A moment bootstrap for the ionic Hubbard model on the dimerized chain at n = 1

Spin-½ electrons move on an infinite one-dimensional lattice with sites A and B in each cell. Each cell's bonds, with the far end's cell offset in brackets, are of two types:
  α (strong): A–B, with t = 1
  β (weak): B–A(1), with t = 0.7
Each site has two bonds.

  H = −Σ_bonds t T_ij + Σ_sites [(U/2) q_i² + ε q_i],

with T_ij = Σ_σ (c†_iσ c_jσ + h.c.) and q_i = n_i − 1. Here U = 16; ε = 1 on A; ε = −1 on B. There is n = 1 electron per site, and e is the ground-state energy per site. Which families of operators raise the lower bound on e most?

Bounds on e are rounded outwards (lower ones down, upper ones up). Gaps and percentages come from the rounded bounds.

For any operators O_a, the matrix ⟨O_a† O_b⟩ is positive semidefinite. The expectation values (moments) of a ground state averaged over the symmetries of H, particle–hole included, obey this. So the least energy of all symmetric moments that do, and that have the given density, is a lower bound, which a sum of squares certifies. Sites are named by position, so B1 is site B of cell 1. The equations of motion
  [c↑(A1), H] = −0.7 c↑(B0) + c↑(A1) + 16(n↓(A1) − ½) c↑(A1) − c↑(B1),
  [c↑(B0), H] = −[c↑(A0) + c↑(B0)] + 16(n↓(B0) − ½) c↑(B0) − 0.7 c↑(A1)
suggest which O to try.

Positive density matrices on single bonds, kept throughout, give e ≥ −0.35110. At that optimum the amplitudes g = ⟨c†_i↑ c_j↑⟩ around site A have Σg² = 2 × 0.198² ≈ 0.078, within Pauli's limit ⟨n↑⟩(1 − ⟨n↑⟩) = 0.495 × 0.505 ≈ 0.250. Operators are taken from windows: those of radius 0 to 4, counted in bonds, around the sites B0 A1 hold 2, 4, 6, 8 and 10 sites. Taking as O every c_i and c†_i in the largest window gains nothing at this precision. That optimum has Σg² = 2 × 0.198² ≈ 0.078. The site is empty, spin up, spin down or doubly occupied with probabilities 0.0256, 0.4793, 0.4793 and 0.0158, for which Cauchy–Schwarz allows 0.4793(√0.0256 + √0.0158)² ≈ 0.039, so no state has these moments. Adding b_iσ = (2n_i,−σ − 1)c_iσ gives −0.18308. With windows of radius 0, 1, 2, 3 and 4 this bound is −0.35110, −0.18481, −0.18312, −0.18308 and −0.18308.

Upper bounds come from trial states. Uncorrelated sites, filled at random so as to minimize just the on-site terms, have energy 0. A Hartree–Fock state (local spins up to 0.49, hardly any net spin) gives e ≤ −0.09430. A matrix-product state of bond dimension 16 gives e ≤ −0.14371. A gap is the distance from a lower bound to −0.14371, relative to the energy 0.14371 gained over the uncorrelated sites.

Each round now tries every remaining family and keeps the best. One-site operators fill the window of radius 4, and the others that of radius 3, which has 7 bonds. Here a pair i, j is a bond; a triple i, j, k is any three connected sites; l is two bonds from i; S is the spin. Adjoints and all spin components are included. The 4-site ρ is the density matrix of the sites A0 B0 A1 B1. A ground state also has ⟨[H, O]⟩ = 0, which is tried for number-conserving O of low degree whose equation needs no new moments. Trials above a size limit were skipped. Each entry is the rise of the rounded lower bound, in percent of the distance 0.03937 from −0.18308 to the upper bound, and 0 stands for anything under 0.05.
family | new moments at first | round 1 | round 2 | round 3 | round 4 | round 5
{n_i, n_i², S_i, c†_i c_j} | 118 | 0 | 0.9 | 0 | 0 | 0
{c_i c_i, c_i c_j} | 40 | 0 | 0.3 | 0 | 0 | 0
q_i c_j | 79 | 17.2 | 0.3 | 0.2 | 0.3 | 0.1
S_i c_j | 102 | 85.5 | 3.7 | kept | kept | kept
c†_i c_j c_j | 78 | 2.0 | 0.7 | 0.3 | 0.3 | 0.1
S_i b_j | 102 | 84.4 | 3.6 | 2.6 | 1.7 | kept
c†_i c_j c_k | 331 | 5.4 | 1.3 | 2.0 | 1.1 | not tried
q_i q_j c_k | 175 | 0 | 0 | 0.1 | 0.1 | 0.1
c_i c_l | 16 | 0 | 0 | 0 | 0 | 0
S_i c_l | 93 | 9.9 | 2.7 | 4.7 | kept | kept
S_i S_l | 22 | 0 | 0 | 0 | 0 | 0
4-site ρ | 483 | 86.4 | kept | kept | kept | kept
⟨[H, O]⟩ = 0 | 0 | 0 | 2.4 | 0.6 | 0.5 | 0.1
Once 4-site ρ is in, the gain from ⟨[H, O]⟩ = 0 grows from 0% to 2.4%. Most of what S_i c_j offered in round 1 is also supplied by 4-site ρ. Most of what S_i b_j offered in round 1 is also supplied by 4-site ρ.

In the ladder each row adds to those above it. The last columns are some uncertified means at one optimum. Sums and limits use their unrounded values.
added | moments | largest matrix | seconds for this solve alone | lower bound | gap | q_i² on A | q_i² on B | T_ij on α | T_ij on β | S_i·S_j on β | Σg² | its Cauchy–Schwarz limit
bonds only | 18 | 4 | <0.1 | −0.35110 | 144% | 0.042 | 0.042 | 0.792 | 0.792 | −0.719 | 0.078 | 0.039
c_i | 29 | 10 | <0.1 | −0.35110 | 144% | 0.041 | 0.041 | 0.792 | 0.792 | −0.719 | 0.078 | 0.039
b_i | 55 | 20 | <0.1 | −0.18308 | 27% | 0.022 | 0.022 | 0.479 | 0.330 | −0.522 | 0.021 | 0.021
4-site ρ | 538 | 36 | 0.8 | −0.14908 | 3.7% | 0.019 | 0.019 | 0.465 | 0.182 | −0.242 | 0.016 | 0.018
S_i c_j | 618 | 36 | 0.8 | −0.14762 | 2.7% | 0.019 | 0.019 | 0.462 | 0.174 | −0.234 | 0.015 | 0.018
S_i c_l | 750 | 46 | 0.9 | −0.14578 | 1.4% | 0.018 | 0.018 | 0.468 | 0.156 | −0.180 | 0.015 | 0.018
S_i b_j | 951 | 60 | 1 | −0.14512 | 0.98% | 0.018 | 0.018 | 0.466 | 0.152 | −0.179 | 0.015 | 0.018
c†_i c_j c_j | 1104 | 74 | 2 | −0.14508 | 0.95% | 0.018 | 0.018 | 0.466 | 0.151 | −0.178 | 0.015 | 0.018
A spin with two neighbours has Σ_j S_i·S_j ≥ −1. In the row 'b_i', site A holds a spin with probability 0.978, which allows −0.978, yet the sum is −1.179. The later rows respect this to 0.01 at that site.

From the bound −0.14508 after round 5, leaving out S_i c_l costs 0.00145; S_i b_j costs 0.00059; S_i c_j costs 0.00045; 4-site ρ costs 0.00037; c_i costs 0.00022; b_i costs 0.00011; c†_i c_j c_j costs 0.00004.

Result: −0.14508 ≤ e ≤ −0.14371, a gap of 0.95%. The best mean-field energy found, −0.09430, is too high by 0.04941 to 0.05078.